Hydrogen in a spherical cavity: local-energy bounds

In atomic units, H = −½∇² − 1/r acts in the 3D continuum region r < 1.5, with ψ = 0 at r = 1.5. Bound E, the second level with ℓ = 0, from both sides. Levels are counted within that sector.

Bounds, including intermediate ones, are rounded outwards (lower ones down, upper ones up). Gaps and shortfalls come from the printed numbers.

Removing the wall at r = 1.5 lowers every level, to the Coulomb level n = 2, so E ≥ −1²/(2·2²) = −0.1250. A share 0.24 of the kinetic energy holds −1/r above its level n = 1, −0.5/0.24. The other 0.76 sees the empty cavity, whose second level exceeds 8.772, so E ≥ 0.76·8.772 − 0.5/0.24 ≥ 4.583. The tangent 1/r ≤ (3/32)/r² + 8/3 turns the empty cavity's Bessel order 1/2 into 1/4. That function's second positive zero exceeds 5.906, so E ≥ 5.906²/4.5 − 8/3 ≥ 5.084.

Put r = 1.5x and write the radial function as f(x). On 0 < x < 1,
  Hf = [−2x f″ − 4f′ − 6f]/(9x).
The boundary condition is f(1) = 0. Any such f with one simple node and a bounded local energy e = Hf/f is the second eigenfunction of H − e, with eigenvalue 0, so E lies between the extremes of e. The node is put at x = 6/13. For e to stay finite, f needs f′(0) = −(3/2)f(0) (the cusp), f″(1) = −2f′(1) and f″(6/13) = −(13/3)f′(6/13).

The simplest choice is f = 36072 − 54108x − 208086x² + 456131x³ − 278343x⁴ + 48334x⁵ = (1 − x)(6 − 13x)(6012 + 10020x − 15977x² + 3718x³). Then e = (156760 − 42406x − 7436x²)/(18036 + 30060x − 47931x² + 11154x³), which is least near x = 0.48 and greatest at x = 1, so 5.94 ≤ E ≤ 2182/231.

Degree 6 allows:
  f = (1 − x)(6 − 13x)(324 + 540x − 579x² − 414x³ + 325x⁴) = 1944 − 2916x − 9522x² + 15537x³ + 2289x⁴ − 11557x⁵ + 4225x⁶,
  f′ = −2916 − 19044x + 46611x² + 9156x³ − 57785x⁴ + 25350x⁵,
  f″ = −19044 + 93222x + 27468x² − 231140x³ + 126750x⁴,
  9x·Hf = 131760x − 315756x² − 184782x³ + 679686x⁴ − 285558x⁵ − 25350x⁶,
  e = (7320 + 5638x − 8272x² − 650x³)/(972 + 1620x − 1737x² − 1242x³ + 975x⁴).
Expand both polynomials in x^j(1 − x)^(4 − j):
j | numerator | denominator | ratio
0 | 7320 | 972 | 7.53
1 | 34918 | 5508 | 6.34
2 | 52562 | 8955 | 5.87
3 | 29000 | 4032 | 7.19
4 | 4036 | 588 | 6.86
The denominators are positive, so f has no other zero and e is a weighted mean of the ratios. Rows 2 and 0, rounded outwards, prove 5.86 ≤ E ≤ 7.54. Subdivision sharpens that to 6.36 ≤ E ≤ 7.54, with e least near x = 0.45.

Degree 9 does better:
  f = (1 − x)(6 − 13x)(324 + 540x − 375x² − 756x³ + 110x⁴ + 692x⁵ − 391x⁶ + 52x⁷) = 1944 − 2916x − 8298x² + 9609x³ + 10149x⁴ − 7766x⁵ − 14064x⁶ + 16737x⁷ − 6071x⁸ + 676x⁹,
  f′ = −2916 − 16596x + 28827x² + 40596x³ − 38830x⁴ − 84384x⁵ + 117159x⁶ − 48568x⁷ + 6084x⁸,
  f″ = −16596 + 57654x + 121788x² − 155320x³ − 421920x⁴ + 702954x⁵ − 339976x⁶ + 48672x⁷,
  9x·Hf = 117072x − 180828x² − 463614x³ + 405066x⁴ + 1227972x⁵ − 1790160x⁶ + 773802x⁷ − 85254x⁸ − 4056x⁹,
  e = (6504 + 10550x − 6440x² − 20748x³ + 16472x⁴ − 2338x⁵ − 104x⁶)/(972 + 1620x − 1125x² − 2268x³ + 330x⁴ + 2076x⁵ − 1173x⁶ + 156x⁷).
Expand both polynomials in x^j(1 − x)^(7 − j):
j | numerator | denominator | ratio
0 | 6504 | 972 | 6.6914
1 | 56078 | 8424 | 6.6569
2 | 193444 | 29007 | 6.6689
3 | 332942 | 50427 | 6.6025
4 | 307720 | 46428 | 6.6279
5 | 153024 | 22920 | 6.6764
6 | 38272 | 5796 | 6.6032
7 | 3896 | 588 | 6.6259
Rows 3 and 0, rounded outwards, prove 6.6024 ≤ E ≤ 6.6914. Subdivision sharpens that to 6.6218 ≤ E ≤ 6.6914, with e least near x = 0.96.

The next level in the sector is Δ ≈ 10.7 higher. Polynomials that share a numerical solution's node, near x = 0.4619, are fitted to flatten e about its energy. Checked exactly, they give:
degree | lower | upper | gap/Δ | seconds
7 | 6.55 | 6.72 | 0.016 | 0.01
9 | 6.6412 | 6.6467 | 5.1e-4 | 0.02
11 | 6.644080 | 6.644161 | 7.6e-6 | 0.02
13 | 6.64412136 | 6.64412230 | 8.8e-8 | 0.04

At E ≈ 6.644 the eigenfunction's series begins 1 − 1.5x − 4.23x² + 4.80x³ + 5.61x⁴ − 5.34x⁵, and f/1944 begins 1 − 1.5x − 4.27x² + 4.94x³ + 5.22x⁴ − 3.99x⁵. The printed f of degree 9 has ⟨r⟩ ≈ 0.7601, against 0.7599 for the eigenfunction (both uncertified). Its bounds are 0.0065 Δ apart, while its mean energy is only 9.4e-8 Δ below E (from unrounded values). With the node held at 6/13, the fit of degree 13 gives only 6.631 ≤ E ≤ 6.661, a gap of 0.0028 Δ. The comparison bounds fall short of the best upper bound by 0.63 Δ (free atom), 0.19 Δ (shared kinetic energy) and 0.15 Δ (inverse-square tangent).

Local-energy bounds on the same level as the outer wall moves:
outer wall's r | lower | upper
1.05 | 14.883 | 14.884
1.35 | 8.470 | 8.471
1.5 | 6.644 | 6.645
1.95 | 3.543 | 3.544